Quantum free energy of two trapped particles with a double-well bond at T = 1/2

With ħ and Boltzmann's constant 1, H = (p_x² + p_y²)/2 + V on the whole plane, and V = x² + y² − 2(x − y)² + (1/8)(x − y)⁴. Bound F = −T ln Z, where Z = tr e^(−H/T).

Bounds are rounded outwards (lower ones down, upper ones up), and the gaps between them come from the printed numbers, unless stated otherwise.

Expanded, V = (1/8)x⁴ − (1/2)x³y + (3/4)x²y² − (1/2)xy³ + (1/8)y⁴ − x² + 4xy − y².

Take a Gaussian state centred at (−28/25, 28/25) with covariances [7/25, 3/25; 3/25, 7/25] in position and [6/5, −2/5; −2/5, 6/5] in momentum. By Wick, ⟨x⁴⟩ ≈ 3.9161, ⟨x³y⟩ ≈ −2.07483, ⟨x²y²⟩ ≈ 1.78107, ⟨xy³⟩ ≈ −2.07483, ⟨y⁴⟩ ≈ 3.9161, ⟨x²⟩ ≈ 1.5344, ⟨xy⟩ ≈ −1.1344 and ⟨y²⟩ ≈ 1.5344, so ⟨H⟩ ≈ 1.20000 + 0.48951 + 1.03742 + 1.33580 + 1.03742 + 0.48951 − 1.53440 − 4.53760 − 1.53440 ≈ −2.0167. The covariances' product has eigenvalues (n + ½)² = 32/125, 8/25, and those Bose occupations give the entropy S = Σ[(n + 1)ln(n + 1) − n ln n] ≈ 0.2832. Any state has ⟨H⟩ − TS ≥ F (Gibbs–Bogoliubov), so F ≤ −2.1583.

Oscillator states |n,m⟩ of frequencies 12/5 and 12/5 about (−11/10, 11/10) have ⟨H⟩ ≈ 0.0325521n² + 0.130208nm + 0.0325521m² + 2.39349n + 2.39349m − 1.97086, whose lowest values are −1.971, 0.455, 0.455, 2.946, 2.946, 3.011. By Peierls's inequality their Boltzmann factors sum to at most Z, so all those with n, m ≤ 17 together give F ≤ −1.9786.

From below, V = (11/20)x² + (9/10)xy + (11/20)y² − 961/200 + P with P = (1/8)(x² − 2xy + y² − 31/5)² ≥ 0. Dropping P lowers every level, and leaves a harmonic well with floor −961/200, Hessian [11/10, 9/10; 9/10, 11/10] and ω² = 1/5, 2. The floor plus Σ T ln(2 sinh(ω/2T)), about −4.8050 − 0.0392 + 0.6766, gives F ≥ −4.1676.

Golden–Thompson, tr e^(A+B) ≤ tr e^A e^B, puts F above its classical value: Z ≤ (T/2π) ∫e^(−V/T). The first factor is 0.07958, and interval arithmetic puts the integral at most 10650.2, so F ≥ −3.3712.

Jensen's inequality for paths about their centroid (Feynman–Hibbs) smears V with variance 1/(12T) = 1/6 into (1/8)x⁴ − (1/2)x³y + (3/4)x²y² − (1/2)xy³ + (1/8)y⁴ − (3/4)x² + (7/2)xy − (3/4)y² − 7/24. The same formula then bounds Z from below, with an integral of at least 1354.3, so F ≤ −2.3400.

Another split, picked for its gap in a larger basis, is V = (5/4)x² − (1/2)xy + (5/4)y² − 81/8 + P with P = (1/8)(x² − 2xy + y² − 9)². Now keep P, and let Π project on the harmonic well's states of few quanta. The levels of ΠHΠ bound F from above. Replacing P by the smaller PΠ(ΠPΠ)⁻¹ΠP (Bazley–Fox) bounds it from below, and changes only finitely many harmonic levels, so the rest sum exactly. Gaps are relative to the estimated mean energy above V's minimum, Δ ≈ 2.44.
quanta | states | F ≥ | F ≤ | gap/Δ | time
1 | 3 | −6.083 | −0.172 | 242% | <0.01 s
2 | 6 | −4.773 | −1.250 | 144% | <0.01 s
4 | 15 | −2.784 | −2.325 | 19% | <0.01 s
6 | 28 | −2.564 | −2.486 | 3.2% | <0.01 s
8 | 45 | −2.540 | −2.522 | 0.74% | <0.01 s
12 | 91 | −2.53623 | −2.53546 | 0.032% | 0.02 s
16 | 153 | −2.536056 | −2.535984 | 0.0030% | 0.06 s
22 | 276 | −2.5360358 | −2.5360344 | 5.7×10⁻⁵% | 0.2 s
30 | 496 | −2.5360355 | −2.5360354 | 4.1×10⁻⁶% | 0.6 s
With 28 states the first levels lie in [−2.20, −2.11], [−2.18, −2.10], [−0.78, −0.68], [−0.77, −0.68], [0.29, 0.44], [0.49, 0.73]. With the first split, 45 states would leave an unrounded gap of 30% of Δ. That split's harmonic bound beats the first row's lower bound.

These are the bounds on F over a range of temperatures, with each simple method's parameters chosen anew.
T | harmonic: F ≥ | classical: F ≥ | 496 states | Gaussian: F ≤ | Peierls: F ≤ | Hibbs: F ≤
1 | −5.121 | −3.663 | [−3.197, −3.196] | −2.445 | −2.162 | −3.156
1/2 | −4.168 | −3.372 | [−2.537, −2.536] | −2.158 | −1.978 | −2.340
1/4 | −3.872 | −3.586 | [−2.332, −2.331] | −2.126 | −1.970 | −1.640
1/8 | −3.781 | −3.869 | [−2.244, −2.243] | −2.126 | −1.971 | −0.611